Lowest level of an undecomino with free, attractive and repulsive walls

· A B · ·
C D E F G
H I J K ·

In the union of these 11 unit squares, a particle has the energy ∫|∇ψ|² + ∮αψ², so that ∂ψ/∂n + αψ = 0 on the boundary. Here α = 5 along the right of B; α = −1.5 along the bottom of HIJK, the left of A and the right of G; and α = 0 (free, or Neumann) on every other wall. Bound the lowest eigenvalue λ, in the continuum, and decide its sign. Which shared edges matter most to the lower bound?

Bounds are rounded outwards (lower ones down, upper ones up). Gaps and losses come from the printed numbers.

A constant ψ gives λ ≤ (5×1 − 1.5×6)/11 = −4/11. Along a straight run of squares, the energy per unit probability is at least the lowest level of an interval with the same length and end coefficients.

direction | runs | length | α at the ends | level ≥
along x | AB | 2 | −1.5, 5 | −2.2379
along x | CDEFG | 5 | −1.5, 0 | −2.2501
along x | HIJK | 4 | 0, 0 | 0
along y | ADI, BEJ | 3 | −1.5, 0 | −2.2512
along y | CH, FK | 2 | −1.5, 0 | −2.2718
along y | G | 1 | 0, 0 | 0

No square's two runs are cheaper than C's, so slicing gives λ ≥ −4.5219.

From above, try a piecewise bilinear ψ with these corner values:

 ·  2  0  0  ·  ·
 1  1  1  1  5 20
 3  3  3  3  5 20
13 13 14 15 15  ·

Summed over A to K, ∫|∇ψ|² = (10 + 6 + 24 + 24 + 24 + 64 + 1350 + 600 + 664 + 796 + 736)/6 = 2149/3 and ∫ψ² = (40 + 12 + 156 + 156 + 156 + 472 + 6300 + 2604 + 2782 + 3154 + 3616)/36 = 4862/9. The integral of ψ² is 1189 where α = −1.5 and 1/3 where α = 5. So λ ≤ −19179/9724 ≤ −1.972.

Hersch's method gives each shared edge its own number p, and adds p∫ψ² over that edge to the energy on one side and −p∫ψ² on the other, which changes nothing in total. Each square then separates into intervals with these Robin coefficients at their ends (α at walls), and λ is at least the lowest square's level. The table gives each interval's two coefficients and its ground state, with rounded constants and coordinates measured within the square, and adds up the exact levels, each rounded down.

square | x ends: ground state | y ends: ground state | level ≥
A | (−1.5, 0.58): cosh(1.56(1−x) + 0.39) | (0.131, 0): cos(0.354(1−y)) | −2.4391 + 0.1254 = −2.3137
B | (−0.58, 5): sin(0.774(1−x) + 0.15) | (−1.598, 0): cosh(1.71(1−y)) | 0.5994 − 2.9132 = −2.3138
C | (0, −0.054): cosh(0.234x) | (−1.361, 0): cosh(1.50(1−y)) | −0.0550 − 2.2584 = −2.3134
D | (0.054, 0.076): cos(0.358x − 0.15) | (−1.408, −0.131): cosh(1.56(1−y) − 0.084) | 0.1284 − 2.4412 = −2.3128
E | (−0.076, −0.451): cosh(0.770x − 0.099) | (−1.33, 1.598): sinh(1.31(1−y) + 1.2) | −0.5930 − 1.7190 = −2.3120
F | (0.451, −1.132): cosh(1.23x + 0.39) | (−0.645, 0): cosh(0.900(1−y)) | −1.5028 − 0.8106 = −2.3134
G | (1.132, −1.5): cosh(1.52x + 0.96) | (0, 0): 1 | −2.3139
H | (0, −0.041): cosh(0.204x) | (−1.5, 1.361): cosh(1.51(1−y) + 1.5) | −0.0416 − 2.2727 = −2.3143
I | (0.041, −0.086): cosh(0.222x + 0.19) | (−1.5, 1.408): cosh(1.50(1−y) + 1.7) | −0.0493 − 2.2649 = −2.3142
J | (0.086, −0.112): cosh(0.190x + 0.49) | (−1.5, 1.33): cosh(1.51(1−y) + 1.4) | −0.0360 − 2.2780 = −2.3140
K | (0.112, 0): cos(0.329(1−x)) | (−1.5, 0.645): cosh(1.56(1−y) + 0.44) | 0.1079 − 2.4221 = −2.3142

Hence λ ≥ −2.3143, set by H. Subdividing tightens this. Each row below uses the optimal p on its grid for the lower bound, and Rayleigh–Ritz with piecewise biquadratic functions for the upper one. The best trial state's kinetic energy is 2.09. Graded parts grow as 1:3:5:… from both ends.

parts per side | numbers p | functions | lower | upper | gap/kinetic energy | time
1 | 14 | 61 | −2.3140 | −2.2912 | 1.1% | 10 ms
2 equal | 72 | 209 | −2.3081 | −2.3034 | 0.22% | 20 ms
4 graded | 320 | 769 | −2.3060 | −2.3045 | 0.072% | 50 ms
8 graded | 1344 | 2945 | −2.30517 | −2.30483 | 0.016% | 0.2 s
16 graded | 5504 | 11521 | −2.304939 | −2.304855 | 0.0040% | 0.7 s

The attraction pulls λ below zero, which the constant trial state is the first to prove.

The undivided squares give −2.314 with optimal p. Here one edge at a time is held at p = 0, a plain Neumann cut, and the others are re-optimized.

edge | size of its best p | λ ≥ | loss
F–G | 1.13 | −2.631 | 0.317
C–H | 1.36 | −2.381 | 0.067
F–K | 0.65 | −2.370 | 0.056
E–J | 1.33 | −2.368 | 0.054
D–I | 1.41 | −2.365 | 0.051
J–K | 0.11 | −2.339 | 0.025
I–J | 0.09 | −2.325 | 0.011
B–E | 1.60 | −2.318 | 0.004
E–F | 0.45 | −2.317 | 0.003
H–I | 0.04 | −2.317 | 0.003
A–D | 0.13 | −2.315 | 0.001
A–B | 0.58 | −2.315 | 0.001
D–E | 0.08 | −2.314 | <0.001
C–D | 0.05 | −2.314 | <0.001

The largest p, 1.60 at B–E, isn't the most needed: its two squares hold 1.0% of the best trial state, and those of F–G hold 36%.